Ground-state bootstrap of a soft mode with three components

On the whole of ℝ³, with ħ = 1, H = ½(p_x² + p_y² + p_z²) + V and
  V = −0.5(x² + y² + z²) + 0.25(x² + y² + z²)² − 0.25(x²y² + x²z² + y²z²) − 0.25xy.
Bound the ground energy E₀ on both sides.

Bounds, including derived ones, are rounded outwards (lower ones down, upper ones up). Widths, growth factors and percentages come from the printed numbers, and keep two significant digits.

Expanded, V = 0.25x⁴ + 0.25x²y² + 0.25x²z² + 0.25y⁴ + 0.25y²z² + 0.25z⁴ − 0.5x² − 0.25xy − 0.5y² − 0.5z². The ground state is invariant under z → −z, (x, y) → (−x, −y) and (x, y) → (y, x). The partial derivatives of V are
  V_x = x³ + 0.5xy² + 0.5xz² − x − 0.25y
  V_y = 0.5x²y + y³ + 0.5yz² − 0.25x − y
  V_z = 0.5x²z + 0.5y²z + z³ − z
Stationarity, ⟨[H, O]⟩ = 0, gives
  O = xp_x: ⟨p_x²⟩ = ⟨x⁴⟩ + 0.5⟨x²y²⟩ + 0.5⟨x²z²⟩ − ⟨x²⟩ − 0.25⟨xy⟩
  O = zp_z: ⟨p_z²⟩ = 0.5⟨x²z²⟩ + 0.5⟨y²z²⟩ + ⟨z⁴⟩ − ⟨z²⟩
So E₀ = ⟨ε⟩, with ε = 0.75x⁴ + 0.75x²y² + 0.75x²z² + 0.75y⁴ + 0.75y²z² + 0.75z⁴ − x² − 0.5xy − y² − z².

Every state has ⟨O†O⟩ ≥ 0, and the ground state also has ⟨O†[H, O]⟩ ≥ 0, as O cannot lower its energy. For O = ∂_x + W, with a polynomial W, these are ⟨P⟩ ≥ 0 and ⟨N⟩ ≥ 0, where
  P = xV_x + W² − W_x, N = ½V_xx − 2WV_x + 0.5|∇W|², and likewise in the other variables.

From below:
  O = ∂_x + 0.7x − 0.2y: P₁ = x⁴ + 0.5x²y² + 0.5x²z² − 0.51x² − 0.53xy + 0.04y² − 0.7
  O = ∂_y − 0.2x + 0.7y: P₂ = 0.5x²y² + y⁴ + 0.5y²z² + 0.04x² − 0.53xy − 0.51y² − 0.7
  O = ∂_z + 0.7z: P₃ = 0.5x²z² + 0.5y²z² + z⁴ − 0.51z² − 0.7
  ε − 0.5P₁ − 0.5P₂ − 0.5P₃ = 0.25x⁴ + 0.25x²y² + 0.25x²z² + 0.25y⁴ + 0.25y²z² + 0.25z⁴ − 0.765x² + 0.03xy − 0.765y² − 0.745z² + 1.05
This equals 0.14 + Σ vᵀGv, where the positive pivots of G's Gaussian elimination show that it is a sum of squares:
  v = (z², y², x², 1), G = [0.25, 0.125, 0.125, −0.3725; 0.125, 0.25, 0.125, −0.3925; 0.125, 0.125, 0.25, −0.3925; −0.3725, −0.3925, −0.3925, 0.91], pivots ≈ 0.25, 0.19, 0.17, 0.015
  v = (y, x), G = [0.02, 0.015; 0.015, 0.02], pivots ≈ 0.020, 0.0088
Hence E₀ ≥ 0.14.

From above:
  O = ∂_x + 1.6x − 0.1y: N₄ = −3.2x⁴ + 0.2x³y − 1.6x²y² − 1.6x²z² + 0.1xy³ + 0.1xyz² + 4.7x² + 0.6xy + 0.2y² + 0.25z² + 0.785
  O = ∂_y − 0.1x + 1.6y: N₅ = 0.1x³y − 1.6x²y² + 0.2xy³ + 0.1xyz² − 3.2y⁴ − 1.6y²z² + 0.2x² + 0.6xy + 4.7y² + 0.25z² + 0.785
  O = ∂_z + 1.7z: N₆ = −1.7x²z² − 1.7y²z² − 3.4z⁴ + 0.25x² + 0.25y² + 4.9z² + 0.945
  −ε − 0.28N₄ − 0.28N₅ − 0.25N₆ = 0.146x⁴ − 0.084x³y + 0.146x²y² + 0.123x²z² − 0.084xy³ − 0.056xyz² + 0.146y⁴ + 0.123y²z² + 0.1z⁴ − 0.4345x² + 0.164xy − 0.4345y² − 0.365z² − 0.67585
This equals −1.2 + vᵀGv:
  v = (z², y², xy, x², 1), G = [0.1, 0.0615, −0.028, 0.0615, −0.1825; 0.0615, 0.146, −0.042, 0.06, −0.21725; −0.028, −0.042, 0.026, −0.042, 0.082; 0.0615, 0.06, −0.042, 0.146, −0.21725; −0.1825, −0.21725, 0.082, −0.21725, 0.52415], pivots ≈ 0.10, 0.11, 0.012, 0.073, 0.013
Hence E₀ ≤ 1.2.

Give weight 1 to x, y and z and weight 2 to each momentum. Both conditions, for all O up to a total weight, and stationarity, for products of two such O, form a semidefinite program in the moments. Its least and greatest ⟨H⟩ bound E₀, and its duals are checked exactly. The width between the bounds is relative to the zero-point energy, E₀ − min V ≈ 1.22.

constraints | free moments | lower | upper | width | seconds
⟨V⟩ with position moments only | 9 | −0.5313 | none | — | 0.05
weight 2, without ⟨O†[H, O]⟩ ≥ 0 | 9 | 0.19 | none | — | 0.05
weight 2 (13 operators) | 9 | 0.19 | 1.16 | 0.80 | 0.08
weight 3 (32 operators) | 22 | 0.6785 | 0.81 | 0.11 | 0.2
weight 4 (71 operators) | 43 | 0.687981 | 0.6920 | 0.0033 | 0.6
weight 5 (140 operators) | 81 | 0.68807127 | 0.688083 | 9.6×10⁻⁶ | 3
weight 6 (259 operators) | 137 | 0.68807164 | 0.68807177 | 1.1×10⁻⁷ | 22

Trial states give E₀ ≤ 0.705 (Hartree product) and E₀ ≤ 0.68807166 (24 oscillator states a variable). The bootstrap's upper bound passes the first at weight 4.

With constraints left out at weight 4, each bound's distance from the opposite end of the best interval, [0.68807164, 0.68807166], grows by the factor in brackets:

restriction | lower | upper
no product of two momenta | 0.68743 (×7.1) | 0.6926 (×1.2)
no O above weight 2 mixes variables | 0.643 (×500) | 0.82 (×34)
⟨O†O⟩ only without momenta | 0.30 (×4300) | 0.84 (×39)
⟨O†[H, O]⟩ ≥ 0 only to weight 3, stationarity kept | 0.6785 (×110) | 0.81 (×31)
no O of weight 4 acts on z | 0.6844 (×40) | 0.748 (×15)

The same constraints bound other means. The further columns are uncertified.

mean of | certified at weight 4 | a loose optimum at weight 2, without ⟨O†[H, O]⟩ ≥ 0 | Hartree product state
x² | [0.5436, 0.5488] | 0.77 | 0.53
z² | [0.5329, 0.5390] | 0.72 | 0.53
xy | [0.0667, 0.0727] | 0.20 | 0 within 10⁻⁴
y²z² | [0.2702, 0.2761] | 0.55 | 0.28
x⁴ | [0.7731, 0.7806] | 0.59 | 0.74
p_x² | [0.4908, 0.4932] | 0.35 | 0.49

The covariance of x and y is in [0.0667, 0.0727], so they are correlated. A Gaussian with variances 0.5, 0.5 and 0.5 gives E₀ ≤ 0.7500, above the best upper bound by 5.1% of the zero-point energy. The harmonic approximation min V + ½Σω, with min V ≈ −0.531 and ω ≈ 0.55, 1.12, 1.56, gives 1.084, which is provably too high.